Raising a lower bound with cutting planes, one fixed square at a time: 4 electrons in 4 orbitals of Ni(OH)(CH₃)₂⁻ with its Ni–O bond stretched to 3.40 Å

Ni(OH)(CH₃)₂⁻, trigonal planar at the metal, with its Ni–O bond stretched from 1.81 to 3.40 Å. Bond lengths in Å: Ni–C4, Ni–C8 1.97. We keep 4 electrons in 4 localized RHF/def2-SVP orbitals, and freeze the other 52. Filled in the mean field: 1 = d(Ni), 2 = σ(Ni–C8). Empty: 3 = dyz(Ni), 4 = σ*(C4–Ni–C8).

Let a_p and b_p remove an up and a down electron from orbital p, and E_pq = a_p†a_q + b_p†b_q. Then H = Σ h_pq E_pq + ½ Σ (pq|rs) (E_pq E_rs − δ_qr E_ps) is defined by these rounded integrals, with h_pq = h_qp and (pq|rs) = (qp|rs) = (rs|pq). Any others are set to zero. That can drop small repulsion integrals, apart from their mean field, which we add to h. With that and the rounding, this H is only a model of the active space. Energies are in millihartree.
h11 = −2153, h22 = −1600, h33 = −2016, h44 = −876, h12 = 60, h13 = 6, h14 = −108, h23 = −204, h24 = −12, h34 = 31
(11|11) = 986, (11|22) = 373, (11|33) = 845, (11|44) = 358, (22|22) = 549, (22|33) = 384, (22|44) = 298, (33|33) = 872, (33|44) = 352, (44|44) = 283
(12|12) = 5, (13|13) = 39, (14|14) = 16, (23|23) = 40, (24|24) = 44, (34|34) = 14
(11|12) = −9, (11|14) = 82, (11|23) = 120, (11|24) = −36, (22|12) = −17, (22|13) = −3, (22|14) = 11, (22|23) = −27, (22|24) = 79, (22|34) = −29, (33|12) = −12, (33|14) = 68, (33|23) = 121, (33|24) = −25, (44|12) = −3, (44|14) = 11, (44|23) = 13, (44|24) = 3
(12|13) = 9, (12|14) = −4, (12|24) = −4, (12|34) = 2, (13|23) = −3, (13|34) = 6, (14|23) = 14, (14|24) = −3, (23|24) = −27, (23|34) = 4, (24|34) = −13

E₀ is the lowest energy of this finite-basis H for 4 electrons with total spin 0. ⟨H⟩ is linear in the moments γ_pq = ⟨E_pq⟩ and Γ(pq|rs) = ⟨E_pq E_rs⟩ − δ_qr γ_ps, the spin-free one- and two-electron reduced density matrices (RDMs). As H is real, we can take the state to be real, with γ_pq = γ_qp and Γ(pq|rs) = Γ(rs|pq) = Γ(qp|sr). Minimizing ⟨H⟩ over all values of the moments that meet a chosen set of necessary conditions is a semidefinite program, and gives a lower bound (the variational 2-RDM method, or bootstrap).

Our operators are the excitations E_pq, the triplet excitations M_pq = √6 b_p†a_q, the singlet pairs S_pq = b_q a_p + b_p a_q, the triplet pairs T_pq = √6 a_q a_p, the hole pairs S† and T†, and c_p = √2 a_p and c†. The square roots only clear fractions. Averaging a state over all directions of its spin leaves γ and Γ unchanged, so we always do so, for trial states too. Then γ and Γ determine the averages of our operators' products, through ⟨a_p†a_q⟩ = γ_pq/2, ⟨a_p†b_r†b_s a_q⟩ = [2Γ(pq|rs) + Γ(ps|rq)]/6 and ⟨a_p†a_r†a_s a_q⟩ = [Γ(pq|rs) − Γ(ps|rq)]/6, and the same with a and b exchanged.

The N-representability conditions that we impose are:
- Sum rules, two for the number of electrons and one for the total spin: Σ γ_pp = 4, Σ_r Γ(pq|rr) = 3γ_pq and Σ_r Γ(pr|rq) = 0.
- The square O†O has ⟨O†O⟩ ≥ 0 for every real combination O of the operators in a chosen basis, so that their moment matrix ⟨A†B⟩ is positive semidefinite. It has a block for each type of operator, and the constant 1 counts as type E. Complete blocks give the P (S, T), Q (S†, T†) and G (E, M) conditions.

For a cubic operator O, the three-body terms cancel in the anticommutator {O†, O} = O†O + OO†, which we take as its square. So ⟨{O†, O}⟩ ≥ 0 is one more condition on the same moments (Erdahl). Cubic operators in the basis get blocks of their own, with entries ⟨{A†, B}⟩. The blocks Ec and Ma hold the products E_pq c_r (spin 1/2) and M_pq a_r (spin 3/2), and if complete they give the T2 condition. Sc and Ta hold S_pq c_r (spin 1/2) and T_pq a_r (spin 3/2), and give T1. Not all are independent, as S_pq c_r + S_qr c_p + S_rp c_q = 0.

This H is small enough to diagonalize, so we do that first. To make a trial state, we take the main kets of the exact lowest state, and optimize and round their amplitudes. This trial state, which we don't normalize, gives an upper bound. In its kets, pq creates the singlet pair a_p†b_q† + a_q†b_p†, and pp creates a_p†b_p†.
ψ = 500|11 22⟩ − 130|22 33⟩ − 21|11 44⟩ − 19|14 23⟩ − 18|11 33⟩ + 15|11 34⟩ + 13|11 23⟩ + 10|13 22⟩ − 7|14 22⟩ + 7|33 44⟩ − 4|22 44⟩ + 4|24 33⟩ − 3|11 24⟩ + 3|12 33⟩ − 3|13 24⟩ + 3|14 33⟩ − 2|22 34⟩
Its energy is U ≈ −4506.026, and its correlation energy, counted from its first ket, is 17.0. The orbitals hold 1.87, 1.98, 0.14 and 0.01 electrons. By the gap we mean U minus the lower bound, and by a gain or loss a rise or fall of the lower bound. We also use E₀ to judge our progress and decide when to stop.

We start with every linear and quadratic operator in the basis. The bound is then −4507.114.

Instead of enlarging the basis, we now add cutting planes: single conditions ⟨{O†, O}⟩ ≥ 0, in which O has up to 6 terms with fixed coefficients. The most violated cut on a few operators is the lowest eigenvector of their moment matrix at the minimizer. We also try 1 − θ times that matrix plus θ times the trial state's, which favours an O that nearly annihilates ψ. The eigenvectors are scaled and rounded to integers.

If the square averages to −v at the minimizer and to s in ψ, then moving the minimizer a fraction v/(v + s) of the way to ψ satisfies the cut. So its gain has the ceiling gap × v/(v + s). At each step we search the cubic operators for small sets that give a violated cut, and shortlist up to ten by cheap estimates that use ψ. We make their cuts for θ = 0, 0.5, 0.8 and 0.95, and discard any that the minimizer satisfies. We try the rest by solving again, and keep the best. Those that we show or work through are picked afterwards: the winner, and a random sample that favours cuts from the same set. Choices are made before rounding, and ties or very near ties are broken arbitrarily. Gains, losses and computed bounds follow from the rounded gaps, so a very small gain or loss shows as zero. Moments, matrix entries, weights and other diagnostics are each rounded from unrounded values, so they can disagree in the last digits, or show as zero when small. Numbers are computed in floating point unless they are called proved. Proved bounds are rounded outwards, and the windows between them come from the printed numbers, as do percentages. By the minimizer we mean the optimal moments, taken near their analytic centre if they aren't unique.

Step 1, showing only what we keep:
step | gap | θ | O | ⟨{O†, O}⟩ | in ψ | ceiling | gain
1 | 1.088 | 0.8 | 11 S11c3 + 5 S23c1 − 2 S22c3 + S33c2 | −2.6 | 0.42 | 0.94 | 0.274

The dual solution is a certificate: it writes ⟨H⟩ as the bound plus nonnegative terms, such as weighted squares. A term's slack is its value in ψ, so the slacks add up to the gap and show where the bound, or ψ, falls short. In a tight certificate, an operator's square can therefore have a large weight only if the operator nearly annihilates ψ. A certificate's split into squares isn't unique, so squares that we quote in different places can come from different splits.

Step 2. The gap is 0.814. We try 25 cuts, and show 7.
Slack in each block or other part of the certificate, leaving out any that rounds to zero: E 0.26, M 0.25, S 0.10, S† 0.06, T 0.03, T† 0.03, cuts 0.08.
Terms with most slack, taking at most one from each block: the square of E11 + 0.98 E33 + 0.64 E23 − 2.11 + … with weight 111 has 0.23; the square of M34 − 0.38 M44 + 0.3 M24 − 0.17 M14 + … with weight 28 has 0.16.
The minimizer has Γ(22|33) = 0.265 (0.258 in ψ) and Γ(33|44) = 0.014 (0.007 in ψ). For A = M32a4, B = M22a3 and C = M23a4,
⟨{A†, A}⟩ = 3γ33 − 2Γ(22|33) + Γ(22|44) − Γ(23|32) − Γ(24|42) − 2Γ(33|44) − Γ(34|43) = 0.004
⟨{A†, B}⟩ = −3Γ(23|43) = −0.0041, ⟨{B†, B}⟩ = 3γ22 − 3Γ(22|22) − Γ(22|33) − 2Γ(23|32) = −0.002
⟨{A†, C}⟩ = −3Γ(23|23) = 0.233, ⟨{B†, C}⟩ = 3Γ(22|24) + Γ(23|34) − Γ(24|33) = −0.03, ⟨{C†, C}⟩ = 3γ22 − 2Γ(22|33) − 2Γ(22|44) − Γ(23|32) − Γ(24|42) + Γ(33|44) − Γ(34|43) = 5.54
In ψ, these entries are 0.009; −0.00202, 0.00115; 0.201, −0.035, 5.56.
θ | O | ⟨{O†, O}⟩ | in ψ | ceiling | gain
0 | 21A + 12B − C | −4.1 | 1.1 | 0.64 | 0.118
0.5 | 24A + 17B − C | −6.2 | 1.0 | 0.70 | 0.138
0.8 | 27A + 26B − C | −10 | 1.0 | 0.74 | 0.142
0.95 | 40B + 29A − C | −15 | 1.4 | 0.74 | 0.127
0.5 | 2 M22a3 + 2 M32a4 + M22a4 | −0.055 | 0.015 | 0.64 | 0.110
0 | 23 M32a4 − 6 M33a4 − M23a4 | −4.3 | 0.87 | 0.68 | 0.088
0.5 | 23 S33c1 + S22c1 | −4.0 | 1.4 | 0.60 | 0.068
We keep the square of 27 M32a4 + 26 M22a3 − M23a4. To see why M32a4 and M23a4 go together, note that (M32a4)†|11 33⟩ = −(M23a4)†|11 22⟩. These kets have amplitudes −18 and 500 in ψ, so they cancel in the adjoint of M32a4 − 0.036 M23a4. Its square averages to 0.0017 in ψ, against 0.0090 for M32a4 alone.

Step 3. The gap is 0.672. We try 27 cuts, and show 8.
The minimizer has γ44 = 0.0126 (0.0107 in ψ) and Γ(22|23) = 0.053 (0.050 in ψ; coefficient −54 in ⟨H⟩, counting every term with this moment). For A = S22c4, B = S24c3, C = S11c4 and D = S44c3,
⟨{A†, A}⟩ = 8 − 8γ22 − 4γ44 + 4Γ(22|22) + 4Γ(22|44) = 0.0139
⟨{A†, B}⟩ = 2γ23 − 2Γ(22|23) + 2Γ(24|43) = −0.0104, ⟨{B†, B}⟩ = 4 − 2γ22 − 2γ33 − 2γ44 + Γ(22|33) + 2Γ(22|44) + 2Γ(24|42) + Γ(33|44) = 0.0062
⟨{A†, C}⟩ = 4Γ(12|12) = 0.075, ⟨{B†, C}⟩ = −2Γ(12|13) = −0.026, ⟨{C†, C}⟩ = 8 − 8γ11 − 4γ44 + 4Γ(11|11) + 4Γ(11|44) = 0.53
⟨{A†, D}⟩ = −4Γ(23|24) = −0.234, ⟨{B†, D}⟩ = −4γ24 + 2Γ(24|33) + 4Γ(24|44) = 0.04, ⟨{C†, D}⟩ = −4Γ(13|14) = 0.02, ⟨{D†, D}⟩ = 8 − 4γ33 − 8γ44 + 4Γ(33|44) + 4Γ(44|44) = 7.39
In ψ, these entries are 0.0186; −0.00696, 0.0062; 0.070, −0.024, 0.52; −0.222, 0.04, 0.03, 7.41.
θ | O | ⟨{O†, O}⟩ | in ψ | ceiling | gain
0 | 27A + 13B − 3C + D | −5.8 | 1.2 | 0.56 | 0.116
0.5 | 31A + 16B − 4C + D | −8.2 | 1.3 | 0.58 | 0.130
0.8 | 33A + 18B − 4C + D | −10 | 1.2 | 0.60 | 0.140
0.95 | 34A + 20B − 4C + D | −10 | 1.3 | 0.59 | 0.143
0.5 | 4 M21a3 + 3 M11a2 + 2 M12a4 + 2 M21a2 + 2 M41a3 − 2 M41a4 | −0.18 | 0.036 | 0.56 | 0.041
0 | 14 M41a4 − 11 M31a4 + 4 M11a3 + 3 M13a4 | −1.5 | 0.24 | 0.58 | 0.031
0.95 | 19 S24c3 + 19 S33c2 − 17 S34c2 + 8 S14c2 + 5 S11c2 | −6.7 | 0.45 | 0.63 | 0.034
0.8 | 29 S22c4 − 4 S11c4 + S44c3 | −3.6 | 2.0 | 0.43 | 0.043
We keep the square of 34 S22c4 + 20 S24c3 − 4 S11c4 + S44c3. Note that (S22c4)†|11 34⟩ = −(S44c3)†|11 22⟩. These kets have amplitudes 15 and 500 in ψ, so they cancel in the adjoint of S22c4 + 0.03 S44c3. Its square averages to 0.012 in ψ, against 0.019 for S22c4 alone.

Step 4. The gap is 0.529. We try 16 cuts, and show 5.
Slack by part: E 0.17, M 0.14, S 0.05, S† 0.04, cuts 0.13.
Terms with most slack: the square of E11 + 0.98 E33 + 0.83 E23 − 1.97 + … with weight 72 has 0.12; the square of M24 + 0.64 M34 − 0.5 M23 − 0.26 M44 + … with weight 29 has 0.10.
The minimizer has Γ(11|14) = −0.047 (−0.030 in ψ; coefficient 164 in ⟨H⟩). For A = M12a4, B = M11a2, C = M22a4 and D = M21a4,
⟨{A†, A}⟩ = 3γ11 − 2Γ(11|22) − 2Γ(11|44) − Γ(12|21) − Γ(14|41) + Γ(22|44) − Γ(24|42) = 0.0130
⟨{A†, B}⟩ = 3Γ(11|14) + Γ(12|24) − Γ(14|22) = −0.0142, ⟨{B†, B}⟩ = 3γ11 − 3Γ(11|11) − Γ(11|22) − 2Γ(12|21) = 0.020
⟨{A†, C}⟩ = 3γ12 − 3Γ(12|22) − 2Γ(12|44) − Γ(14|42) = 0.0073, ⟨{B†, C}⟩ = Γ(11|24) + 2Γ(12|41) = 0.0044, ⟨{C†, C}⟩ = 3γ22 − 3Γ(22|22) − Γ(22|44) − 2Γ(24|42) = 0.020
⟨{A†, D}⟩ = −3Γ(12|12) = −0.051, ⟨{B†, D}⟩ = −3Γ(12|42) = 0.015, ⟨{C†, D}⟩ = −3Γ(12|22) + Γ(12|44) − Γ(14|42) = 0.012, ⟨{D†, D}⟩ = 3γ22 − 2Γ(11|22) + Γ(11|44) − Γ(12|21) − Γ(14|41) − 2Γ(22|44) − Γ(24|42) = 0.40
In ψ, these entries are 0.0164; −0.0060, 0.015; 0.0060, 0.0044, 0.020; −0.0525, 0.0153, 0.019, 0.392.
θ | O | ⟨{O†, O}⟩ | in ψ | ceiling | gain
0 | 7A + 4B − 3C + D | −0.34 | 0.20 | 0.33 | 0.033
0.5 | 7A + 4B − 4C + D | −0.36 | 0.18 | 0.35 | 0.036
0 | 5 M41a3 + 4 M31a4 − 2 M11a3 − M13a4 | −0.21 | 0.052 | 0.42 | 0.040
0 | 12 S44c2 − 11 S33c2 − 6 S14c2 + 5 S13c2 − 3 S11c2 | −2.4 | 0.44 | 0.45 | 0.046
0.95 | 7 S11c3 + 4 S23c1 + 3 S14c3 − S22c3 | −0.27 | 0.17 | 0.32 | 0.049
We keep the square of 7 S11c3 + 4 S23c1 + 3 S14c3 − S22c3. Since S14c3 takes an electron from the nearly empty σ*(C4–Ni–C8), and its adjoint puts an electron into the nearly full d(Ni), both nearly annihilate ψ, and its square averages to only 0.022 there.

Step 5. The gap is 0.480. We try 19 cuts, and show 7.
The minimizer has Γ(11|14) = −0.051 (−0.030 in ψ; coefficient 164 in ⟨H⟩) and Γ(34|34) = 0.0101 (0.0066 in ψ; coefficient 14 in ⟨H⟩). For A = M31a4, B = M41a3, C = M41a4, D = M11a3 and F = M13a4,
⟨{A†, A}⟩ = 3γ33 − 2Γ(11|33) + Γ(11|44) − Γ(13|31) − Γ(14|41) − 2Γ(33|44) − Γ(34|43) = 0.3854
⟨{A†, B}⟩ = −3Γ(34|34) = −0.0304, ⟨{B†, B}⟩ = 3γ44 + Γ(11|33) − 2Γ(11|44) − Γ(13|31) − Γ(14|41) − 2Γ(33|44) − Γ(34|43) = 0.008
⟨{A†, C}⟩ = 3γ34 − 2Γ(11|34) − Γ(13|41) − 3Γ(34|44) = 0.0127, ⟨{B†, C}⟩ = Γ(11|34) − Γ(13|41) − 3Γ(34|44) = −0.0053, ⟨{C†, C}⟩ = 3γ44 − Γ(11|44) − 2Γ(14|41) − 3Γ(44|44) = 0.0066
⟨{A†, D}⟩ = −3Γ(13|43) = −0.0372, ⟨{B†, D}⟩ = 3γ14 − 3Γ(11|14) − Γ(13|34) − 2Γ(14|33) = 0.010, ⟨{C†, D}⟩ = −Γ(13|44) − 2Γ(14|43) = −0.0065, ⟨{D†, D}⟩ = 3γ11 − 3Γ(11|11) − Γ(11|33) − 2Γ(13|31) = 0.023
⟨{A†, F}⟩ = −3Γ(13|13) = 1.4526, ⟨{B†, F}⟩ = 3Γ(14|14) = −0.0865, ⟨{C†, F}⟩ = −3Γ(13|14) = 0.0176, ⟨{D†, F}⟩ = 3Γ(11|14) + Γ(13|34) − Γ(14|33) = −0.144, ⟨{F†, F}⟩ = 3γ11 − 2Γ(11|33) − 2Γ(11|44) − Γ(13|31) − Γ(14|41) + Γ(33|44) − Γ(34|43) = 5.547
In ψ, these entries are 0.38588; −0.01994, 0.0115; 0.01297, −0.00684, 0.00604; −0.0218, 0.0073, −0.00426, 0.0175; 1.44738, −0.0472, 0.0257, −0.0839, 5.5576.
θ | O | ⟨{O†, O}⟩ | in ψ | ceiling | gain
0 | 8A + 5B − 5C − 3D − 2F | −0.60 | 0.067 | 0.43 | 0.037
0.5 | 15A − 10C + 9B − 6D − 4F | −2.2 | 0.23 | 0.43 | 0.038
0.8 | 19A − 14C + 10B − 7D − 5F | −3.5 | 0.26 | 0.45 | 0.039
0.95 | 23A − 20C + 10B − 9D − 6F | −5.3 | 0.29 | 0.46 | 0.034
0 | 15 M31a4 + 10 M41a3 − 10 M41a4 − 7 M43a4 − 4 M13a4 | −2.4 | 0.27 | 0.43 | 0.044
0.8 | 30 S22c4 − 18 S33c1 + 11 S12c3 − 4 S11c4 + S44c3 | −5.0 | 0.64 | 0.43 | 0.058
0 | 28 S22c4 − 21 S33c1 − 6 S11c4 + S44c3 | −3.5 | 2.3 | 0.290 | 0.022
We keep the square of 30 S22c4 − 18 S33c1 + 11 S12c3 − 4 S11c4 + S44c3. Since S12c3 takes an electron from the nearly empty dyz(Ni), and its adjoint puts an electron into the nearly full σ(Ni–C8), both nearly annihilate ψ, and its square averages to only 0.0094 there.

Step 6. The gap is 0.422. We try 23 cuts, and show 7.
The minimizer has γ14 = −0.048 (−0.029 in ψ; coefficient −216 in ⟨H⟩) and Γ(33|44) = 0.0106 (0.0074 in ψ). For A = M31a4, B = M41a4, C = M43a4, D = M41a3 and F = M13a4,
⟨{A†, A}⟩ = 3γ33 − 2Γ(11|33) + Γ(11|44) − Γ(13|31) − Γ(14|41) − 2Γ(33|44) − Γ(34|43) = 0.3819
⟨{A†, B}⟩ = 3γ34 − 2Γ(11|34) − Γ(13|41) − 3Γ(34|44) = 0.0151, ⟨{B†, B}⟩ = 3γ44 − Γ(11|44) − 2Γ(14|41) − 3Γ(44|44) = 0.0053
⟨{A†, C}⟩ = −3Γ(13|43) = −0.0326, ⟨{B†, C}⟩ = −Γ(13|44) − 2Γ(14|43) = −0.0062, ⟨{C†, C}⟩ = 3γ44 − Γ(33|44) − 2Γ(34|43) − 3Γ(44|44) = 0.018
⟨{A†, D}⟩ = −3Γ(34|34) = −0.0270, ⟨{B†, D}⟩ = Γ(11|34) − Γ(13|41) − 3Γ(34|44) = −0.0056, ⟨{C†, D}⟩ = Γ(13|34) − Γ(14|33) + 3Γ(14|44) = 0.009, ⟨{D†, D}⟩ = 3γ44 + Γ(11|33) − 2Γ(11|44) − Γ(13|31) − Γ(14|41) − 2Γ(33|44) − Γ(34|43) = 0.009
⟨{A†, F}⟩ = −3Γ(13|13) = 1.4435, ⟨{B†, F}⟩ = −3Γ(13|14) = 0.0274, ⟨{C†, F}⟩ = 3γ14 − Γ(13|34) − 2Γ(14|33) − 3Γ(14|44) = −0.135, ⟨{D†, F}⟩ = 3Γ(14|14) = −0.076, ⟨{F†, F}⟩ = 3γ11 − 2Γ(11|33) − 2Γ(11|44) − Γ(13|31) − Γ(14|41) + Γ(33|44) − Γ(34|43) = 5.547
In ψ, these entries are 0.38588; 0.01297, 0.00604; −0.02181, −0.00426, 0.0132; −0.01994, −0.00684, 0.00617, 0.0115; 1.44738, 0.0257, −0.0828, −0.0472, 5.5576.
θ | O | ⟨{O†, O}⟩ | in ψ | ceiling | gain
0 | 11A − 9B − 6C + 5D − 3F | −1.3 | 0.16 | 0.38 | 0.029
0.5 | 15A − 13B − 8C + 7D − 4F | −2.6 | 0.16 | 0.40 | 0.034
0.8 | 19A − 18B − 9C + 7D − 5F | −4.1 | 0.16 | 0.41 | 0.035
0.95 | 24B − 23A + 11C − 7D + 6F | −6.2 | 0.20 | 0.41 | 0.034
0.5 | 19 M32a4 − 10 M33a4 − 9 M12a3 + 7 M22a4 − 2 M31a2 + M42a3 | −1.8 | 0.95 | 0.276 | 0.012
0.8 | 23 S33c2 − 17 S44c2 − 14 S12c4 − 8 S34c2 + 6 S11c2 | −4.7 | 0.76 | 0.36 | 0.014
0 | 4 S33c2 − 3 S44c2 + 2 S14c2 − 2 S34c2 + S11c2 | −0.19 | 0.030 | 0.36 | 0.028
We keep the square of 19 M31a4 − 18 M41a4 − 9 M43a4 + 7 M41a3 − 5 M13a4. Note that (M31a4)†|22 33⟩ = −(M13a4)†|11 22⟩. These kets have amplitudes −130 and 500 in ψ, so they cancel in the adjoint of M31a4 − 0.26 M13a4. Its square averages to 0.0089 in ψ, against 0.39 for M31a4 alone.

Step 7. The gap is 0.387. We try 24 cuts, and show 9.
Terms with most slack: the square of E23 + 0.89 E11 + 0.88 E33 − 1.73 + … with weight 69 has 0.08; the square of S11c3 + 0.57 S23c1 + 0.43 S14c3 − 0.14 S22c3 with weight 16 has 0.06.
The minimizer has Γ(13|22) = 0.034 (0.055 in ψ; coefficient −6 in ⟨H⟩). For A = M32a4, B = M33a4, C = M12a4, D = M41a4 and F = M21a4,
⟨{A†, A}⟩ = 3γ33 − 2Γ(22|33) + Γ(22|44) − Γ(23|32) − Γ(24|42) − 2Γ(33|44) − Γ(34|43) = 0.0108
⟨{A†, B}⟩ = −3Γ(23|33) + Γ(23|44) − Γ(24|43) = 0.0154, ⟨{B†, B}⟩ = 3γ33 − 3Γ(33|33) − Γ(33|44) − 2Γ(34|43) = 0.0190
⟨{A†, C}⟩ = 3γ13 − Γ(12|23) − 2Γ(13|22) − 2Γ(13|44) − Γ(14|43) = −0.0030, ⟨{B†, C}⟩ = −Γ(12|33) − 2Γ(13|32) = −0.0093, ⟨{C†, C}⟩ = 3γ11 − 2Γ(11|22) − 2Γ(11|44) − Γ(12|21) − Γ(14|41) + Γ(22|44) − Γ(24|42) = 0.0151
⟨{A†, D}⟩ = −2Γ(12|34) − Γ(14|32) = 0.0017, ⟨{B†, D}⟩ = −2Γ(13|34) − Γ(14|33) = −0.0009, ⟨{C†, D}⟩ = −3Γ(12|14) = 0.0007, ⟨{D†, D}⟩ = 3γ44 − Γ(11|44) − 2Γ(14|41) − 3Γ(44|44) = 0.005
⟨{A†, F}⟩ = −3Γ(12|32) = −0.007, ⟨{B†, F}⟩ = −Γ(12|33) − 2Γ(13|32) = −0.009, ⟨{C†, F}⟩ = −3Γ(12|12) = −0.052, ⟨{D†, F}⟩ = 3γ24 − 2Γ(11|24) − Γ(12|41) − 3Γ(24|44) = −0.019, ⟨{F†, F}⟩ = 3γ22 − 2Γ(11|22) + Γ(11|44) − Γ(12|21) − Γ(14|41) − 2Γ(22|44) − Γ(24|42) = 0.39
In ψ, these entries are 0.00904; 0.00942, 0.01735; −0.00218, −0.00893, 0.0164; 0.0016, 0.0013, 0.0013, 0.006; −0.0065, −0.0089, −0.0525, −0.0136, 0.392.
θ | O | ⟨{O†, O}⟩ | in ψ | ceiling | gain
0 | 7A − 7B − 5C − 3D − F | −0.43 | 0.14 | 0.292 | 0.015
0.5 | 7B − 6A + 5C + 3D + F | −0.39 | 0.13 | 0.290 | 0.014
0.8 | 7B + 6C − 6A + 2D + F | −0.38 | 0.10 | 0.31 | 0.015
0.95 | 7B + 6C − 6A + F + D | −0.33 | 0.090 | 0.30 | 0.013
0.8 | 20 M22a3 + 9 M21a2 − 7 M32a3 − M12a3 | −0.88 | 0.14 | 0.33 | 0.015
0.95 | 16 M32a4 − 12 M33a4 − 5 M12a4 + M42a3 | −1.2 | 0.77 | 0.236 | 0.013
0.5 | 8 S33c1 − 7 S13c2 + 6 S11c3 + 4 S23c1 + 3 S34c2 − S22c3 | −0.83 | 0.10 | 0.35 | 0.015
0 | 4 S33c1 − 3 S13c2 + 2 S23c1 + S11c3 + S34c2 | −0.12 | 0.066 | 0.250 | 0.010
0.95 | 38 S13c2 − 15 S33c1 − 10 S11c3 + 5 S23c1 + S44c1 | −2.1 | 1.7 | 0.214 | 0.002
We keep the square of 8 S33c1 − 7 S13c2 + 6 S11c3 + 4 S23c1 + 3 S34c2 − S22c3.

Step 8. The gap is 0.372. We try 19 cuts, and show 8.
The minimizer has γ13 = 0.013 (0.027 in ψ; coefficient 12 in ⟨H⟩) and Γ(12|23) = −0.016 (−0.028 in ψ; coefficient 0 in ⟨H⟩). For A = M43a4, B = M21a3, C = M32a4, D = M12a4, F = M31a4 and G = M31a2,
⟨{A†, A}⟩ = 3γ44 − Γ(33|44) − 2Γ(34|43) − 3Γ(44|44) = 0.0163
⟨{A†, B}⟩ = Γ(12|44) + 2Γ(14|42) = −0.00578, ⟨{B†, B}⟩ = 3γ22 − 2Γ(11|22) + Γ(11|33) − Γ(12|21) − Γ(13|31) − 2Γ(22|33) − Γ(23|32) = 0.0152
⟨{A†, C}⟩ = −3Γ(23|43) = −0.0038, ⟨{B†, C}⟩ = 0, ⟨{C†, C}⟩ = 3γ33 − 2Γ(22|33) + Γ(22|44) − Γ(23|32) − Γ(24|42) − 2Γ(33|44) − Γ(34|43) = 0.0107
⟨{A†, D}⟩ = −Γ(12|34) − 2Γ(14|32) = −0.00624, ⟨{B†, D}⟩ = 0, ⟨{C†, D}⟩ = 3γ13 − Γ(12|23) − 2Γ(13|22) − 2Γ(13|44) − Γ(14|43) = −0.0032, ⟨{D†, D}⟩ = 3γ11 − 2Γ(11|22) − 2Γ(11|44) − Γ(12|21) − Γ(14|41) + Γ(22|44) − Γ(24|42) = 0.0151
⟨{A†, F}⟩ = −3Γ(13|43) = −0.0316, ⟨{B†, F}⟩ = −3Γ(23|43) = −0.0038, ⟨{C†, F}⟩ = −2Γ(12|33) + Γ(12|44) − Γ(13|32) − Γ(14|42) = 0.0075, ⟨{D†, F}⟩ = −3Γ(12|13) = −0.0395, ⟨{F†, F}⟩ = 3γ33 − 2Γ(11|33) + Γ(11|44) − Γ(13|31) − Γ(14|41) − 2Γ(33|44) − Γ(34|43) = 0.378
⟨{A†, G}⟩ = 0, ⟨{B†, G}⟩ = −3Γ(23|23) = 0.206, ⟨{C†, G}⟩ = Γ(12|24) + Γ(13|34) − Γ(14|22) + 2Γ(14|33) = 0.1165, ⟨{D†, G}⟩ = 3Γ(13|14) = −0.039, ⟨{F†, G}⟩ = Γ(11|24) − Γ(12|41) − Γ(23|34) − 2Γ(24|33) = −0.027, ⟨{G†, G}⟩ = 3γ33 + Γ(11|22) − 2Γ(11|33) − Γ(12|21) − Γ(13|31) − 2Γ(22|33) − Γ(23|32) = 5.55
In ψ, these entries are 0.0132; −0.00531, 0.01392; −0.00202, 0, 0.00904; −0.0058, 0, −0.00218, 0.0164; −0.0218, −0.0020, 0.0091, −0.0361, 0.386; 0, 0.2014, 0.0766, −0.026, −0.02, 5.56.
θ | O | ⟨{O†, O}⟩ | in ψ | ceiling | gain
0 | 20A + 18B + 17C + 16D + 3F − G | −2.3 | 1.3 | 0.238 | 0.014
0.5 | 21B + 21A + 16C + 15D + 3F − G | −2.5 | 0.87 | 0.276 | 0.016
0.8 | 22B + 21A + 15C + 13D + 2F − G | −1.9 | 0.53 | 0.291 | 0.011
0.95 | 23B + 21A + 15C + 13D + 2F − G | −1.8 | 0.52 | 0.289 | 0.010
0.5 | 11 M22a3 + 7 M32a4 + 6 M43a4 + 5 M21a3 + 3 M41a4 + M12a3 | −0.38 | 0.17 | 0.257 | 0.022
0 | 21 S44c2 − 20 S33c2 − 17 S22c4 − 5 S11c2 + 2 S11c4 | −3.1 | 0.16 | 0.35 | 0.011
0.95 | 4 S33c2 − 4 S44c2 + 2 S22c4 + S11c2 | −0.055 | 0.043 | 0.209 | 0.003
0 | 19 S24c1 + 11 S11c3 + 6 S23c1 + 2 S33c2 − S44c1 | −0.76 | 1.0 | 0.161 | 0.007
We keep the square of 11 M22a3 + 7 M32a4 + 6 M43a4 + 5 M21a3 + 3 M41a4 + M12a3.

Step 9. The gap is 0.350. We try 20 cuts, and show 7.
Slack by part: E 0.085, M 0.077, S 0.030, S† 0.026, cuts 0.132.
The minimizer has Γ(14|22) = −0.070 (−0.055 in ψ; coefficient 22 in ⟨H⟩). For A = S11c3, B = S23c1, C = S24c3, D = S22c3, F = S11c4 and G = S33c2,
⟨{A†, A}⟩ = 8 − 8γ11 − 4γ33 + 4Γ(11|11) + 4Γ(11|33) = 0.02118
⟨{A†, B}⟩ = 2γ12 − 2Γ(11|12) − 2Γ(12|33) − 2Γ(13|32) = −0.01029, ⟨{B†, B}⟩ = 4 − 2γ11 − 2γ22 − 2γ33 + Γ(11|22) + Γ(11|33) + 2Γ(22|33) + 2Γ(23|32) = 0.02446
⟨{A†, C}⟩ = 4Γ(12|14) = −0.00038, ⟨{B†, C}⟩ = γ14 − Γ(12|24) + Γ(13|34) − Γ(14|22) = −0.00153, ⟨{C†, C}⟩ = 4 − 2γ22 − 2γ33 − 2γ44 + Γ(22|33) + 2Γ(22|44) + 2Γ(24|42) + Γ(33|44) = 0.00635
⟨{A†, D}⟩ = 4Γ(12|12) = 0.07175, ⟨{B†, D}⟩ = 2γ12 − 2Γ(12|22) + 2Γ(13|32) = 0.0179, ⟨{C†, D}⟩ = −4γ24 + 4Γ(22|24) + 2Γ(24|33) = −0.0254, ⟨{D†, D}⟩ = 8 − 8γ22 − 4γ33 + 4Γ(22|22) + 4Γ(22|33) = 0.518
⟨{A†, F}⟩ = −4γ34 + 4Γ(11|34) = −0.0273, ⟨{B†, F}⟩ = −2Γ(12|43) − 2Γ(13|42) = 0.0780, ⟨{C†, F}⟩ = −2Γ(12|13) = −0.0264, ⟨{D†, F}⟩ = 0, ⟨{F†, F}⟩ = 8 − 8γ11 − 4γ44 + 4Γ(11|11) + 4Γ(11|44) = 0.515
⟨{A†, G}⟩ = −4Γ(12|13) = −0.0527, ⟨{B†, G}⟩ = 2γ13 + 2Γ(12|23) − 2Γ(13|33) = 0.005, ⟨{C†, G}⟩ = 2γ34 − 2Γ(22|34) − 2Γ(23|42) − 2Γ(33|34) = −0.0074, ⟨{D†, G}⟩ = 4γ23 − 4Γ(22|23) − 4Γ(23|33) = −0.001, ⟨{F†, G}⟩ = 0, ⟨{G†, G}⟩ = 8 − 4γ22 − 8γ33 + 4Γ(22|33) + 4Γ(33|33) = 0.508
In ψ, these entries are 0.02185; −0.00993, 0.0239; −0.0017, −0.0012, 0.0062; 0.0700, 0.0184, −0.0182, 0.523; −0.0264, 0.0780, −0.0240, 0, 0.521; −0.0481, 0.017, −0.0074, −0.001, 0, 0.51.
θ | O | ⟨{O†, O}⟩ | in ψ | ceiling | gain
0 | 11A + 8B − 7C − 2D − F + G | −0.48 | 0.39 | 0.193 | 0.011
0.5 | 22A + 17B − 13C − 4D − 2F + 2G | −1.9 | 1.5 | 0.196 | 0.012
0.8 | 27A + 23B − 15C − 5D − 3F + 2G | −2.8 | 2.0 | 0.204 | 0.011
0.95 | 17A + 15B − 10C − 3D − 2F + G | −1.0 | 0.78 | 0.197 | 0.008
0.8 | 19 M41a3 − 15 M11a3 + 15 M31a4 − 4 M13a4 + 4 M33a4 + 2 M21a4 | −2.6 | 0.27 | 0.32 | 0.016
0 | 20 M41a3 − 15 M11a3 + 15 M31a4 − 4 M13a4 + 2 M21a4 | −2.0 | 0.45 | 0.286 | 0.012
0.8 | 11 S13c2 − 11 S33c2 + 10 S44c2 − 7 S33c1 − 6 S14c2 − 3 S11c2 | −1.6 | 0.19 | 0.31 | 0.008
We keep the square of 19 M41a3 − 15 M11a3 + 15 M31a4 − 4 M13a4 + 4 M33a4 + 2 M21a4.

Step 10. The gap is 0.334. We try 17 cuts, and show 6.
The minimizer has γ23 = 0.052 (0.047 in ψ; coefficient −408 in ⟨H⟩) and Γ(11|24) = −0.013 (−0.017 in ψ; coefficient −72 in ⟨H⟩). For A = M21a3, B = M31a3, C = M41a3, D = M33a4 and F = M42a3,
⟨{A†, A}⟩ = 3γ22 − 2Γ(11|22) + Γ(11|33) − Γ(12|21) − Γ(13|31) − 2Γ(22|33) − Γ(23|32) = 0.0154
⟨{A†, B}⟩ = 3γ23 − 2Γ(11|23) − Γ(12|31) − 3Γ(23|33) = 0.01209, ⟨{B†, B}⟩ = 3γ33 − Γ(11|33) − 2Γ(13|31) − 3Γ(33|33) = 0.0241
⟨{A†, C}⟩ = 3γ24 − 2Γ(11|24) − Γ(12|41) − Γ(23|34) − 2Γ(24|33) = −0.0059, ⟨{B†, C}⟩ = 3γ34 − 2Γ(11|34) − Γ(13|41) − 3Γ(33|34) = 0.0040, ⟨{C†, C}⟩ = 3γ44 + Γ(11|33) − 2Γ(11|44) − Γ(13|31) − Γ(14|41) − 2Γ(33|44) − Γ(34|43) = 0.0120
⟨{A†, D}⟩ = Γ(12|34) + 2Γ(14|32) = 0.0066, ⟨{B†, D}⟩ = 2Γ(13|34) + Γ(14|33) = 0.0009, ⟨{C†, D}⟩ = 3Γ(14|34) = 0.0006, ⟨{D†, D}⟩ = 3γ33 − 3Γ(33|33) − Γ(33|44) − 2Γ(34|43) = 0.017
⟨{A†, F}⟩ = −3Γ(12|42) = 0.0157, ⟨{B†, F}⟩ = −2Γ(12|43) − Γ(13|42) = 0.0608, ⟨{C†, F}⟩ = Γ(12|33) − 2Γ(12|44) − Γ(13|32) − Γ(14|42) = −0.0153, ⟨{D†, F}⟩ = 3Γ(24|34) = 0.0006, ⟨{F†, F}⟩ = 3γ44 + Γ(22|33) − 2Γ(22|44) − Γ(23|32) − Γ(24|42) − 2Γ(33|44) − Γ(34|43) = 0.386
In ψ, these entries are 0.01392; 0.00942, 0.02487; −0.00453, 0.00491, 0.0115; 0.0058, −0.0013, −0.0009, 0.0173; 0.01526, 0.0627, −0.0127, −0.006, 0.388.
θ | O | ⟨{O†, O}⟩ | in ψ | ceiling | gain
0 | 7A − 7B + 6C − 2D + F | −0.19 | 0.086 | 0.230 | 0.020
0.5 | 6A − 6B + 6C − 2D + F | −0.15 | 0.063 | 0.235 | 0.023
0 | 7 M21a3 + 7 M41a3 − 6 M31a3 + 2 M11a2 − 2 M33a4 + M42a3 | −0.24 | 0.018 | 0.31 | 0.031
0 | 15 M21a2 − 12 M33a4 − 8 M12a4 − 3 M12a3 − 2 M21a4 + 2 M42a3 | −1.2 | 0.17 | 0.293 | 0.020
0.8 | 21 S44c2 − 20 S33c2 − 18 S22c4 − 5 S11c2 + 2 S11c4 | −2.6 | 0.19 | 0.31 | 0.007
0.95 | 17 S11c3 + 15 S23c1 − 10 S24c3 − 3 S22c3 − 2 S11c4 + S33c2 | −1.2 | 0.78 | 0.202 | 0.011
We keep the square of 7 M21a3 + 7 M41a3 − 6 M31a3 + 2 M11a2 − 2 M33a4 + M42a3.

Step 11. The gap is 0.303. We try 17 cuts, and show 7.
The minimizer has γ14 = −0.035 (−0.029 in ψ; coefficient −216 in ⟨H⟩) and Γ(12|24) = 0.032 (0.028 in ψ; coefficient −8 in ⟨H⟩). For A = S24c3, B = S11c3, C = S13c2, D = S34c2, F = S44c2 and G = S22c3,
⟨{A†, A}⟩ = 4 − 2γ22 − 2γ33 − 2γ44 + Γ(22|33) + 2Γ(22|44) + 2Γ(24|42) + Γ(33|44) = 0.00556
⟨{A†, B}⟩ = 4Γ(12|14) = 0.00087, ⟨{B†, B}⟩ = 8 − 8γ11 − 4γ33 + 4Γ(11|11) + 4Γ(11|33) = 0.0200
⟨{A†, C}⟩ = γ14 − Γ(12|24) − Γ(13|34) − Γ(14|22) − Γ(14|33) = −0.00217, ⟨{B†, C}⟩ = 2γ12 − 2Γ(11|12) + 2Γ(13|32) = 0.0053, ⟨{C†, C}⟩ = 4 − 2γ11 − 2γ22 − 2γ33 + Γ(11|22) + 2Γ(11|33) + 2Γ(13|31) + Γ(22|33) = 0.0043
⟨{A†, D}⟩ = −2 + γ22 + γ33 + γ44 − Γ(22|44) + Γ(23|32) − Γ(24|42) − Γ(33|44) − Γ(34|43) = 0.0020, ⟨{B†, D}⟩ = −2Γ(12|14) = −0.0004, ⟨{C†, D}⟩ = −2γ14 + 2Γ(13|34) + Γ(14|22) + 2Γ(14|33) = 0.00256, ⟨{D†, D}⟩ = 4 − 2γ22 − 2γ33 − 2γ44 + Γ(22|33) + Γ(22|44) + 2Γ(33|44) + 2Γ(34|43) = 0.0143
⟨{A†, F}⟩ = 2γ34 + 2Γ(23|42) − 2Γ(34|44) = −0.00627, ⟨{B†, F}⟩ = 0, ⟨{C†, F}⟩ = 4Γ(14|34) = 0.00084, ⟨{D†, F}⟩ = −4γ34 + 2Γ(22|34) + 4Γ(34|44) = 0.00644, ⟨{F†, F}⟩ = 8 − 4γ22 − 8γ44 + 4Γ(22|44) + 4Γ(44|44) = 0.0146
⟨{A†, G}⟩ = −4γ24 + 4Γ(22|24) + 2Γ(24|33) = −0.0236, ⟨{B†, G}⟩ = 4Γ(12|12) = 0.0715, ⟨{C†, G}⟩ = 2γ12 − 2Γ(12|22) − 2Γ(12|33) − 2Γ(13|32) = 0.0034, ⟨{D†, G}⟩ = 2γ24 − 2Γ(22|24) − 2Γ(23|34) − 2Γ(24|33) = 0.009, ⟨{F†, G}⟩ = −4Γ(24|34) = −0.0016, ⟨{G†, G}⟩ = 8 − 8γ22 − 4γ33 + 4Γ(22|22) + 4Γ(22|33) = 0.52
In ψ, these entries are 0.0062; −0.0017, 0.0219; 0.0001, 0.0079, 0.0068; 0.0017, 0.0009, −0.0014, 0.015; −0.0058, 0, −0.0012, 0.0078, 0.0153; −0.0182, 0.070, 0.0006, 0.009, 0.008, 0.52.
θ | O | ⟨{O†, O}⟩ | in ψ | ceiling | gain
0 | 6A − 4B + 4C − 3D + 3F + G | −0.30 | 0.15 | 0.202 | 0.013
0.5 | 7A + 5C − 4B + 4F − 3D + G | −0.41 | 0.14 | 0.226 | 0.014
0.8 | 9A + 6C − 5B + 5F − 4D + G | −0.65 | 0.19 | 0.234 | 0.014
0.95 | 11A + 7F + 5C − 5D − 4B + G | −0.73 | 0.22 | 0.233 | 0.016
0 | 3 M11a4 − 3 M41a4 + M11a2 + M21a2 − M41a3 | −0.055 | 0.019 | 0.225 | 0.005
0.5 | 12 M41a4 − 8 M11a4 + 7 M41a3 − 4 M21a2 + 3 M12a4 + M21a4 | −0.74 | 0.33 | 0.210 | 0.009
0.8 | 20 M31a4 + 20 M41a3 + 16 M21a3 − 5 M13a4 + 2 M12a3 | −1.6 | 0.12 | 0.282 | 0.006
We keep the square of 11 S24c3 + 7 S44c2 + 5 S13c2 − 5 S34c2 − 4 S11c3 + S22c3.

Step 12. The gap is 0.287. We try 21 cuts, and show 7.
Terms with most slack: the square of E23 + 0.62 E11 + 0.62 E33 − 1.11 + … with weight 58 has 0.05; the square of M24 − 0.37 M23 + 0.24 M34 − 0.17 M22 + … with weight 45 has 0.042; the square of S22c4 + 0.59 S24c3 − 0.12 S11c4 + 0.03 S44c3 with weight 35 has 0.039.
The minimizer has Γ(23|42) = −0.0045 (−0.0025 in ψ; coefficient −54 in ⟨H⟩) and Γ(22|33) = 0.2595 (0.2580 in ψ). For A = M22a3, B = M43a4, C = M12a4, D = M22a4, F = M31a4 and G = M42a3,
⟨{A†, A}⟩ = 3γ22 − 3Γ(22|22) − Γ(22|33) − 2Γ(23|32) = 0.00135
⟨{A†, B}⟩ = Γ(22|44) + 2Γ(24|42) = −0.00187, ⟨{B†, B}⟩ = 3γ44 − Γ(33|44) − 2Γ(34|43) − 3Γ(44|44) = 0.0143
⟨{A†, C}⟩ = −2Γ(12|34) − Γ(14|32) = 0.00121, ⟨{B†, C}⟩ = −Γ(12|34) − 2Γ(14|32) = −0.00525, ⟨{C†, C}⟩ = 3γ11 − 2Γ(11|22) − 2Γ(11|44) − Γ(12|21) − Γ(14|41) + Γ(22|44) − Γ(24|42) = 0.0149
⟨{A†, D}⟩ = −Γ(22|34) − 2Γ(23|42) = 0.00276, ⟨{B†, D}⟩ = −Γ(22|34) − 2Γ(23|42) = 0.00276, ⟨{C†, D}⟩ = 3γ12 − 3Γ(12|22) − 2Γ(12|44) − Γ(14|42) = 0.0064, ⟨{D†, D}⟩ = 3γ22 − 3Γ(22|22) − Γ(22|44) − 2Γ(24|42) = 0.0199
⟨{A†, F}⟩ = 0, ⟨{B†, F}⟩ = −3Γ(13|43) = −0.0287, ⟨{C†, F}⟩ = −3Γ(12|13) = −0.0387, ⟨{D†, F}⟩ = −2Γ(12|23) − Γ(13|22) = 0.0020, ⟨{F†, F}⟩ = 3γ33 − 2Γ(11|33) + Γ(11|44) − Γ(13|31) − Γ(14|41) − 2Γ(33|44) − Γ(34|43) = 0.385
⟨{A†, G}⟩ = 3γ24 − 3Γ(22|24) − Γ(23|34) − 2Γ(24|33) = 0.0171, ⟨{B†, G}⟩ = Γ(23|34) − Γ(24|33) + 3Γ(24|44) = 0.0124, ⟨{C†, G}⟩ = −3Γ(14|34) = −0.001, ⟨{D†, G}⟩ = −3Γ(24|34) = 0.000, ⟨{F†, G}⟩ = 0, ⟨{G†, G}⟩ = 3γ44 + Γ(22|33) − 2Γ(22|44) − Γ(23|32) − Γ(24|42) − 2Γ(33|44) − Γ(34|43) = 0.39
In ψ, these entries are 0.001155; −0.00158, 0.0132; 0.00160, −0.0058, 0.0164; 0.00193, 0.00193, 0.00597, 0.0200; 0, −0.0218, −0.0361, 0.0021, 0.386; 0.0136, 0.0092, 0.0009, 0.006, 0, 0.388.
θ | O | ⟨{O†, O}⟩ | in ψ | ceiling | gain
0 | 20A + 11B + 9C − 7D + 2F − G | −0.70 | 0.45 | 0.175 | 0.005
0.5 | 17A + 7B + 5C − 4D + F − G | −0.39 | 0.13 | 0.215 | 0.006
0.8 | 40A + 12B + 7C − 7D − 2G + F | −1.3 | 0.35 | 0.226 | 0.004
0.95 | 40A + 11B − 6D + 5C − 2G + F | −1.2 | 0.26 | 0.236 | 0.004
0.5 | 7 M12a4 − 6 M11a3 + 6 M41a3 − 5 M22a4 + 4 M42a4 + 2 M21a4 | −0.30 | 0.048 | 0.247 | 0.023
0.95 | 25 S33c2 + 14 S34c1 − 12 S44c2 + 11 S23c4 + 6 S11c2 | −1.5 | 1.3 | 0.154 | 0.001
0.95 | 8 S11c3 + 5 S23c1 + 4 S14c3 − 2 S44c2 − S22c3 | −0.050 | 0.19 | 0.060 | 0.004
We keep the square of 7 M12a4 − 6 M11a3 + 6 M41a3 − 5 M22a4 + 4 M42a4 + 2 M21a4.

Steps 13 to 16, showing only what we keep:
step | gap | θ | O | ⟨{O†, O}⟩ | in ψ | ceiling | gain
13 | 0.264 | 0 | 28 S11c3 + 24 S23c1 − 18 S13c4 − 4 S22c3 − S22c1 | −4.4 | 1.6 | 0.194 | 0.016
14 | 0.248 | 0.5 | 13 S24c1 + 7 S22c4 + 7 S24c3 − 5 S23c4 − 4 S34c1 + S22c3 | −0.46 | 0.15 | 0.187 | 0.014
15 | 0.234 | 0 | 27 S23c4 + 27 S33c1 + 12 S14c3 − 5 S44c1 + 2 S22c1 | −2.7 | 1.3 | 0.158 | 0.006
16 | 0.228 | 0.5 | 22 S11c3 + 19 S11c4 − 10 S34c2 − 7 S33c1 + 5 S33c4 + 2 S33c2 | −1.6 | 0.56 | 0.169 | 0.005

With 16 cuts, the bound is −4506.249 and the gap is 0.223. We stop here to keep the program small. These are the cuts' weights in the final certificate, and what each is now worth:
step | gain when added | weight now | loss if removed now
1 | 0.274 | 0 | 0.000
2 | 0.142 | 0 | 0.000
3 | 0.143 | 0.027 | 0.106
4 | 0.049 | 0 | 0.000
5 | 0.058 | 0.022 | 0.077
6 | 0.035 | 0.0061 | 0.003
7 | 0.015 | 0 | 0.000
8 | 0.022 | 0.046 | 0.012
9 | 0.016 | 0.013 | 0.015
10 | 0.031 | 0.30 | 0.055
11 | 0.016 | 0.028 | 0.007
12 | 0.023 | 0.17 | 0.042
13 | 0.016 | 0.0054 | 0.020
14 | 0.014 | 0.075 | 0.022
15 | 0.006 | 0.0043 | 0.006
16 | 0.005 | 0.0053 | 0.005
Putting the cuts' terms into the basis instead (40 more operators), so that the solver can choose the coefficients, leaves a gap of 0.023.

For comparison, we can always take the most violated cut that we find, with θ = 0. To offset the factors √6, we divide the violations in blocks Ma and Ta by 1.5 before comparing them. That gives these cuts and gaps: 9 S11c3 + 3 S23c1 − 2 S22c3 + S33c2 → 0.869; 4 S33c2 − 2 S33c1 − 2 S34c2 − 2 S44c2 + S11c2 → 0.793; 16 S22c4 + 11 S33c2 − 9 S44c2 + 8 S24c3 + 3 S11c2 − 2 S11c4 → 0.694; 6 S11c3 + 3 S14c3 + 3 S23c1 − 2 S44c2 − S22c3 → 0.587; 18 S33c1 + 10 S22c4 + 7 S14c3 − 6 S44c2 + S22c1 − S44c1 → 0.484; 28 S22c4 − 20 S23c4 + 20 S24c1 + 18 S11c3 − 12 S14c2 − S11c2 → 0.446; 34 S11c3 + 27 S11c4 + 12 S12c4 + 7 S33c4 − S11c2 → 0.426; 18 S23c1 − 17 S11c4 + 17 S33c1 − 14 S13c4 − 4 S33c4 − 2 S22c3 → 0.419; 13 S24c3 + 11 S33c2 − 11 S34c2 − 7 S11c3 + 3 S11c2 + 2 S22c3 → 0.405; 19 S33c1 − 7 S24c1 + 6 S13c4 − 5 S11c3 − 5 S34c1 + S22c1 → 0.386. After as many cuts, the search above had 0.303.

Completing every cubic block would leave a gap of 0.015.

The sum-of-squares certificate for the conditions that we chose, rounded to rational numbers and verified in exact arithmetic, proves E₀ ≥ −4506.250.

With the trial state, we have proved −4506.250 ≤ E₀ ≤ −4506.026, a window of 0.224, or 1.3% of ψ's correlation energy. Our earlier diagonalization gave E₀ ≈ −4506.041, so the lower bound is off by 0.209 and the upper by 0.015.